Lehmann's bounds on two ¹Σ⁺ and four ³Σ⁺ levels of LiHe³⁺ at R = 3 bohr

Two electrons move in the continuum around fixed nuclei: Li and He are a distance R apart, where R = 3. In atomic units Ĥ = h₁ + h₂ + 1/r₁₂, with h = −∇²/2 − 3/r_Li − 2/r_He. Energies omit the nuclear repulsion, 6/3 = 2. The point group is C∞v, of whose rotations about the z axis only multiples of 45° are used to sort the states. In each of the sectors ¹Σ⁺ (totally symmetric) and ³Σ⁺, the levels are E₀ ≤ E₁ ≤ …, with each multiplet counted once. Enclose the lowest few together.

Energy bounds are rounded outwards (lower ones and ρ down, upper ones up), and certified gaps are rounded up. Heights above E₀ and their percentages come from the printed bounds.

The states of h below −0.562 are counted by the eigenvalues above 1 of its Birman–Schwinger kernel. Expanding that in 1300 Sturmians, with a bound on the rest, shows that eigenvalue number 32 is at most 0.981, so there are only 31: 11×σ + 6×π + 3×δ + φ. Gaussian orbitals |i⟩ approximate those, and 8×σ + 4×π + δ more allow for correlation. Bounds on their residuals prove h ≥ Σ eᵢ|i⟩⟨i| − 0.562(1 − P), where P projects on all 49. These are the main ones used below, with their radius about the centre of charge, their mean inverse distance from each kind of centre (which shows where they sit) and their e:

orbital | √⟨r²⟩ | ⟨1/r_Li⟩ | ⟨1/r_He⟩ | e
1σ | 1.32 | 3.00 | 0.33 | −5.172
2σ | 1.91 | 0.35 | 1.96 | −3.022
3σ | 1.57 | 0.76 | 0.62 | −1.940
4σ | 2.6 | 0.78 | 0.26 | −1.627
5σ | 3.4 | 0.29 | 0.54 | −1.209
6σ | 2.7 | 0.49 | 0.53 | −1.005

Without repulsion a configuration has its bare energy, the sum of its e. A state with an electron outside P is only known to lie above −5.172 − 0.562 = −5.734, a ceiling on every bound from these orbitals. Bazley's projection restores part of the repulsion: by Cauchy–Schwarz, 1/r₁₂ is at least the operator that is (Q r₁₂ Q)⁻¹ on a set Q of configurations and 0 elsewhere, so that replacement lowers every level.

Alone in Q, a configuration is lifted by 1/⟨r₁₂⟩, which is less than its true ⟨1/r₁₂⟩, while the others stay at their bare energies. The lowest few are:

sector | configuration | bare | ⟨r₁₂⟩ | bare + 1/⟨r₁₂⟩ | ⟨1/r₁₂⟩
¹Σ⁺ | (1σ)² | −5.172 − 5.172 = −10.344 | 0.7295 | −8.97 | 1.88
¹Σ⁺ | 1σ 2σ | −5.172 − 3.022 = −8.194 | 2.998 | −7.86 | 0.354
¹Σ⁺ | 1σ 3σ | −5.172 − 1.940 = −7.112 | 1.846 | −6.57 | 0.759
¹Σ⁺ | 1σ 4σ | −5.172 − 1.627 = −6.799 | 1.836 | −6.25 | 0.761
¹Σ⁺ | 1σ 5σ | −5.172 − 1.209 = −6.381 | 4.047 | −6.13 | 0.286
³Σ⁺ | 1σ 2σ | −5.172 − 3.022 = −8.194 | 3.000 | −7.86 | 0.351
³Σ⁺ | 1σ 3σ | −5.172 − 1.940 = −7.112 | 1.918 | −6.59 | 0.635
³Σ⁺ | 1σ 4σ | −5.172 − 1.627 = −6.799 | 1.892 | −6.27 | 0.633
³Σ⁺ | 1σ 5σ | −5.172 − 1.209 = −6.381 | 4.048 | −6.13 | 0.280
³Σ⁺ | 1σ 6σ | −5.172 − 1.005 = −6.177 | 2.933 | −5.84 | 0.444

That projection supplies a ρ ≤ Eₙ. Take the lowest n Ritz functions ψ of K correlated Gaussians, with upper bounds λ and residuals r = (Ĥ − λ)ψ. If their matrix of (Ĥ − x)(Ĥ − ρ) has k negative eigenvalues, then at least k levels lie between x and ρ, so Eₙ₋ₖ > x. That is Lehmann's bound. Even with half its kinetic energy, h is certified to stay above −10.9. So with T the electrons' kinetic energy and any s > 0, Ĥ + c ≥ (T + s)/2 for c = 21.8 + s/2. Dividing the product by Ĥ + c gives a weighted bound, in which (ρ + c)μ takes the place of ‖r‖² when x is near λ, for a certified μ ≥ 2⟨r|(T + s)⁻¹|r⟩. For comparison, "one by one" estimates the gap from applying that to single functions from the top down, each taking as its ρ the better of the result for the level above and Bazley's bound on it.

¹Σ⁺ has 19·20/2 (σ⊗σ) + 10·11/2 (π⊗π) + 4·5/2 (δ⊗δ) + 1·2/2 (φ⊗φ) = 256 configurations. With Q made from the lowest orbitals:

orbitals | size of Q | E₀ ≥ | E₁ ≥ | E₂ ≥
1 | 1 | −8.974 | −8.194 | −7.112
2 | 3 | −8.973 | −7.860 | −7.112
3 | 6 | −8.955 | −7.855 | −6.799
5 | 7 | −8.953 | −7.854 | −6.799
8 | 13 | −8.931 | −7.854 | −6.539
12 | 25 | −8.926 | −7.851 | −6.524
18 | 47 | −8.916 | −7.851 | −6.516
31 | 94 | −8.911 | −7.850 | −6.509
39 | 163 | −8.874 | −7.848 | −6.491
49 | 256 | −8.730 | −7.846 | −6.464

Take n = 2, ρ = −6.464, s = 5 and c = 24.3. In brackets is each Ritz value's gap to its weighted lower bound, with both rounded outwards:

K | λ₀ | λ₁ | seconds
8 | −8.541 (1.217) | −7.763 (1.704) | 0.2
16 | −8.609 (0.195) | −7.823 (0.398) | 0.6
32 | −8.618 (0.024) | −7.8367 (0.0373) | 1.1
64 | −8.6190 (0.0018) | −7.8378 (0.0032) | 2.8
128 | −8.61916 (0.00013) | −7.83797 (0.00023) | 8.4
256 | −8.619168 (0.000015) | −7.837983 (0.000031) | 31

At K = 256, the certified gaps compare with the estimates from the matrix's diagonal alone:

level | ‖r‖²/(ρ − λ) | unweighted gap | μ(ρ + c)/(ρ − λ) | weighted gap | one by one
E₀ | 0.389/2.155168 ≈ 0.18 | 0.19 | 1.72×10⁻⁶·17.836/2.155168 ≈ 1.4×10⁻⁵ | 0.000015 | 3.6×10⁻⁵
E₁ | 0.299/1.373983 ≈ 0.22 | 0.22 | 2.36×10⁻⁶·17.836/1.373983 ≈ 3.1×10⁻⁵ | 0.000031 | 3.1×10⁻⁵

level | leading configurations (uncertified) | best enclosure | height above E₀
E₀ | (1σ)² 96% | [−8.619183, −8.619168] | —
E₁ | 1σ 2σ 99% | [−7.838014, −7.837983] | [0.781154, 0.781200] (±0.0029%)

³Σ⁺ has 19·18/2 (σ⊗σ) + 10·9/2 (π⊗π) + 4·3/2 (δ⊗δ) = 222 configurations. With Q made from the lowest orbitals:

orbitals | size of Q | E₀ ≥ | E₁ ≥ | E₂ ≥ | E₃ ≥ | E₄ ≥
2 | 1 | −7.861 | −7.112 | −6.799 | −6.381 | −6.177
3 | 3 | −7.856 | −6.799 | −6.578 | −6.381 | −6.177
8 | 7 | −7.855 | −6.578 | −6.381 | −6.262 | −6.177
12 | 16 | −7.853 | −6.566 | −6.263 | −6.128 | −6.127
18 | 34 | −7.853 | −6.560 | −6.252 | −6.126 | −5.863
31 | 73 | −7.852 | −6.556 | −6.250 | −6.122 | −5.849
39 | 136 | −7.850 | −6.543 | −6.238 | −6.117 | −5.839
49 | 222 | −7.849 | −6.531 | −6.225 | −6.115 | −5.833

Take n = 4, ρ = −5.833, s = 5 and c = 24.3. In brackets is each Ritz value's gap to its weighted lower bound, with both rounded outwards:

K | λ₀ | λ₁ | λ₂ | λ₃ | seconds
8 | −7.492 (13.084) | −6.255 (10.517) | −6.044 (8.632) | −5.918 (5.367) | 0.3
16 | −7.778 (3.359) | −6.444 (3.619) | −6.163 (2.985) | −6.054 (2.573) | 0.6
32 | −7.832 (0.175) | −6.507 (1.047) | −6.205 (1.169) | −6.096 (0.772) | 1.3
64 | −7.8397 (0.0265) | −6.520 (0.079) | −6.2150 (0.1062) | −6.1077 (0.1358) | 3.4
128 | −7.8407 (0.0030) | −6.5218 (0.0076) | −6.2160 (0.0125) | −6.1087 (0.0175) | 9.2
256 | −7.84087 (0.00025) | −6.52194 (0.00094) | −6.2161 (0.0020) | −6.1088 (0.0026) | 31

At K = 256, the certified gaps compare with the estimates from the matrix's diagonal alone:

level | ‖r‖²/(ρ − λ) | unweighted gap | μ(ρ + c)/(ρ − λ) | weighted gap | one by one
E₀ | 0.686/2.00787 ≈ 0.34 | 0.76 | 2.60×10⁻⁵·18.467/2.00787 ≈ 0.00024 | 0.00025 | 0.00035
E₁ | 0.762/0.68894 ≈ 1.1 | 1.7 | 3.47×10⁻⁵·18.467/0.68894 ≈ 0.00093 | 0.00094 | 0.0021
E₂ | 0.717/0.3831 ≈ 1.9 | 1.9 | 3.92×10⁻⁵·18.467/0.3831 ≈ 0.0019 | 0.0020 | 0.0068
E₃ | 0.673/0.2758 ≈ 2.4 | 1.6 | 3.78×10⁻⁵·18.467/0.2758 ≈ 0.0025 | 0.0026 | 0.0025

Unweighted, λ − ‖r‖²/(ρ − λ) is lower for the top function (about −8.51) than for the first (−8.18), and counting down from ρ gives the lowest bound to E₀.

level | leading configurations (uncertified) | best enclosure | height above E₀
E₀ | 1σ 2σ over 99% | [−7.84112, −7.84087] | —
E₁ | 1σ 3σ 93% | [−6.52288, −6.52194] | [1.31799, 1.31918] (±0.045%)
E₂ | 1σ 4σ 85%, 1σ 5σ 7% | [−6.2181, −6.2161] | [1.62277, 1.62502] (±0.069%)
E₃ | 1σ 5σ 88%, 1σ 4σ 6% | [−6.1114, −6.1088] | [1.72947, 1.73232] (±0.082%)